Particular solutions in a convex pentagon

The vertices are A(0, 0), B(2, 0), C(3, 1), D(1, 2) and E(0, 1), anticlockwise. Enclose the lowest eigenvalues of the continuum −∇² with hard walls.

Bounds are rounded outwards (lower ones down, upper ones up), and the relative error ε is rounded up.

In polar coordinates about a corner, with θ = 0 on the next side and continuous across the polygon, write [ν] = J_ν(2.28r) sin νθ. If ν is a multiple of 180°/angle, this vanishes on both adjacent sides. The sum u of the terms below solves −∇²u = 2.28²u exactly, and is fitted to be small on the walls. Every fit starts from an accurate finite-element estimate of the level.

corner | angle | terms | r, θ at (1.2, 0.8) | value there
A | 90° | −1.48[2] − 1.28[4] | 1.442, 33.7° | −0.811
B | 135° | 1.71[4/3] − 2.99[8/3] + 1.92[4] + 6.47[16/3] | 1.131, 90.0° | 1.641
C | 71.57° | −3.71[2.515] − 4.61[5.030] | 1.811, 32.9° | −1.743
D | 108.43° | 1.18[1.660] − 3.2[3.320] − 3.35[4.980] | 1.217, 54.5° | 0.716
E | 135° | 1.47[4/3] − 2.62[8/3] + 0.81[4] + 2.01[16/3] | 1.217, 80.5° | 1.190

side | u at its midpoint, corner by corner | proved bound on its size along the side
AB | 0.6588 − 0.1502 − 0.5082 = 0.0004 | 0.0032
BC | −0.2282 + 0.3207 − 0.0867 = 0.0058 | 0.012
CD | −0.0193 − 0.9216 + 0.9469 = 0.0060 | 0.012
DE | −0.1233 + 1.6511 − 1.5324 = −0.0046 | 0.012
EA | 0.0656 + 1.0511 − 1.1157 = 0.0010 | 0.0032

On the disc of radius 0.8 about (1.2, 0.8), the angular mean of u is 0.993 J₀(2.28r), whose square integrates to 0.993²π×0.8²(J₀² + J₁²), with J₀ = 0.326 and J₁ = 0.582 at the rim. So ‖u‖ ≥ 0.939. Then ε = (wall maximum)√area/‖u‖ ≤ 0.012√4/0.939 ≤ 0.026, and Moler–Payne puts a level between 2.28²/(1 ± ε), in [5.06, 5.34]. It is λ₁, since finite elements prove λ₂ ≥ 10.6. Longer sums, with the wavenumber refitted, give:

terms | relative error ε | lower | upper | time
16 | 0.015 | 5.12 | 5.29 | 0.2 s
24 | 0.00026 | 5.2031 | 5.2059 | 0.2 s
32 | 1.8×10⁻⁵ | 5.20435 | 5.20455 | 0.3 s
40 | 4.3×10⁻⁷ | 5.2044508 | 5.2044554 | 0.3 s

With one corner left out and all 32 terms placed at the others, ε is 0.018 without B (ν = 4/3), 0.014 without E (ν = 4/3), 0.0064 without D (ν = 1.660), 0.00032 without C (ν = 2.515) and 7.2×10⁻⁵ without A (ν = 2).

Higher levels are enclosed in the same way, and numbered by finite-element bounds on their neighbours.

level | the one before ≤ | the next ≥ | ε, 40 terms | enclosure
2 | 5.21 | 14.7 | 2.7×10⁻⁶ | 10.714296 to 10.714355
3 | 10.8 | 18.3 | 3.9×10⁻⁶ | 14.87333 to 14.87346
4 | 14.9 | 23.1 | 9.0×10⁻⁶ | 18.58354 to 18.58388